Counting the levels of a sum of two powers

In the continuum in three dimensions, H = −∇² + V(r) (ħ = 1, mass ½), with V(r) = r² + 15r^(3/2). For E = 70, 55 and 40, limit the number N(ℓ) of levels below E with angular momentum ℓ, and the total Σ(2ℓ + 1)N(ℓ).

Limits and their constants are rounded outwards to the digits shown (lower ones down, upper ones up), before being turned into whole counts. The tables' limits and the percentages come from the printed numbers.

In t = ln r, N(ℓ) counts the levels of −d²/dt² − q below −λ², where λ = ℓ + ½ and q = r²(E − V). At E = 70, q = 70r² − 15r^(7/2) − r⁴, which peaks at r ≈ 1.8 and vanishes at 2.61. As q ≤ 98.94 ≤ 10.5², only ℓ ≤ 9 can count (Hardy). Each nodal interval needs its own share of ∫q₊^p dt, where q₊ = max(q, 0) (Bargmann for p = 1, otherwise Glaser–Martin–Grosse–Thirring):
∫q₊ dt ≈ 103.7205, times 1/2, gives N ≤ 51.87/λ
∫q₊² dt ≈ 6880.2, times 3/16, gives N ≤ 1291/λ³
∫q₊⁴ dt ≈ 4.6324×10⁷, times 945/8192, gives N ≤ 5344000/λ⁷
∫√q₊ dt ≈ 16.234, times 2/π, gives N ≤ 10.34, as V is monotonic (Calogero–Cohn)
Solvable wells in t, with y ∝ r^b, give both limits. Morse's c + A(2y − y²) has ⌈(√A − √(λ² − c))/|b| − ½⌉ levels. A negative count means none. Interval arithmetic proves:
(a) Aimed at ℓ = 0, y = (r/1.8)² allows q ≥ 98(2y − y²), so N ≥ ⌈4.449 − λ/2⌉.
(b) Aimed at ℓ = 0, y = (r/1.8)^(3/2) allows q ≤ 100(2y − y²), so N ≤ ⌈37/6 − 2λ/3⌉.
The table has the three integral limits that depend on λ, which are to be rounded down, and the lettered ones, which are to be rounded up. Then come the range that all the limits prove, Calogero and Cohn's included, and the true N from a validated node count.
ℓ | p=1 | p=2 | p=4 | (a) | (b) | proved | N
0 | 103.8 | 10400 | 685000000 | 4.19 | 5.84 | 5–6 | 5
1 | 34.6 | 383 | 313000 | 3.69 | 5.17 | 4–6 | 4
2 | 20.8 | 82.7 | 8760 | 3.19 | 4.50 | 4–5 | 4
3 | 14.9 | 30.2 | 831 | 2.69 | 3.84 | 3–4 | 3
4 | 11.6 | 14.2 | 144 | 2.19 | 3.17 | 3–4 | 3
5 | 9.44 | 7.76 | 35.2 | 1.69 | 2.50 | 2–3 | 2
6 | 7.98 | 4.71 | 10.91 | 1.19 | 1.84 | 2 | 2
7 | 6.92 | 3.07 | 4.01 | 0.69 | 1.17 | 1–2 | 1
8 | 6.11 | 2.11 | 1.67 | 0.19 | 0.50 | 1 | 1
9 | 5.46 | 1.51 | 0.77 | −0.31 | −0.16 | 0 | 0
The total, 165, is bracketed by 5 + 12 + 20 + 21 + 27 + 22 + 26 + 15 + 17 = 165 and 6 + 18 + 25 + 28 + 36 + 33 + 26 + 30 + 17 = 219. For ℓ ≤ 9, Bargmann alone allows 979, and all the integrals 441. Numerically, as λ rises from ½, N drops at λ ≈ 1.32, 3.27, 5.20, 7.11 and 9.00. These have Σλ ≈ 25.90 and Σλ³ ≈ 1266, which are 50% and 98% of their Lieb–Thirring limits, 51.87 and 1291.

At E = 55, q = 55r² − 15r^(7/2) − r⁴, which peaks at r ≈ 1.5 and vanishes at 2.23. As q ≤ 56.83 ≤ 8.5², only ℓ ≤ 7 can count. The integrals are about 59.600, 2271.0, 5045000 and 12.308, so N ≤ 29.80/λ, 425.9/λ³, 582000/λ⁷ and 7.84.
(a) Aimed at ℓ = 0, y = (r/1.5)² allows q ≥ −0.04 + 56(2y − y²), so N ≥ ⌈3.241 − √(λ² + 0.04)/2⌉.
(b) Aimed at ℓ = 0, y = (r/1.5)^(3/2) allows q ≤ 58(2y − y²), so N ≤ ⌈4.578 − 2λ/3⌉.
ℓ | p=1 | p=2 | p=4 | (a) | (b) | proved | N
0 | 59.6 | 3410 | 74500000 | 2.97 | 4.25 | 3–5 | 4
1 | 19.9 | 127 | 34100 | 2.48 | 3.58 | 3–4 | 3
2 | 11.92 | 27.3 | 954 | 1.98 | 2.92 | 2–3 | 3
3 | 8.52 | 9.94 | 90.5 | 1.48 | 2.25 | 2–3 | 2
4 | 6.63 | 4.68 | 15.6 | 0.98 | 1.58 | 1–2 | 2
5 | 5.42 | 2.56 | 3.83 | 0.48 | 0.92 | 1 | 1
6 | 4.59 | 1.56 | 1.19 | −0.02 | 0.25 | 0–1 | 1
7 | 3.98 | 1.01 | 0.44 | −0.52 | −0.42 | 0 | 0
The total, 84, is bracketed by 3 + 9 + 10 + 14 + 9 + 11 = 56 and 5 + 12 + 15 + 21 + 18 + 11 + 13 = 95.

At E = 40, q = 40r² − 15r^(7/2) − r⁴, which peaks at r ≈ 1.3 and vanishes at 1.82. As q ≤ 27.31 ≤ 5.5², only ℓ ≤ 4 can count. The integrals are about 28.650, 524.56, 269020 and 8.5344, so N ≤ 14.33/λ, 98.36/λ³, 31040/λ⁷ and 5.44.
(a) Aimed at ℓ = 0, y = (r/1.2)² allows q ≥ 26(2y − y²), so N ≥ ⌈2.049 − λ/2⌉.
(b) Aimed at ℓ = 3, y = (r/1.3)^(3/2) allows q ≤ 0.49 + 27(2y − y²), so N ≤ ⌈2.965 − 2√(λ² − 0.49)/3⌉ for λ² > 0.49.
(c) Aimed at ℓ = 0, y = (r/1.2)^(3/2) allows q ≤ 28(2y − y²), so N ≤ ⌈3.028 − 2λ/3⌉.
ℓ | p=1 | p=2 | p=4 | (a) | (b) | (c) | proved | N
0 | 28.7 | 787 | 3980000 | 1.79 | none | 2.70 | 2–3 | 2
1 | 9.56 | 29.2 | 1820 | 1.29 | 2.09 | 2.03 | 2–3 | 2
2 | 5.74 | 6.30 | 50.9 | 0.79 | 1.37 | 1.37 | 1–2 | 1
3 | 4.10 | 2.30 | 4.83 | 0.29 | 0.68 | 0.70 | 1 | 1
4 | 3.19 | 1.08 | 0.84 | −0.21 | 0.01 | 0.03 | 0 | 0
The total, 20, is bracketed by 2 + 6 + 5 + 7 = 20 and 3 + 9 + 10 + 7 = 29.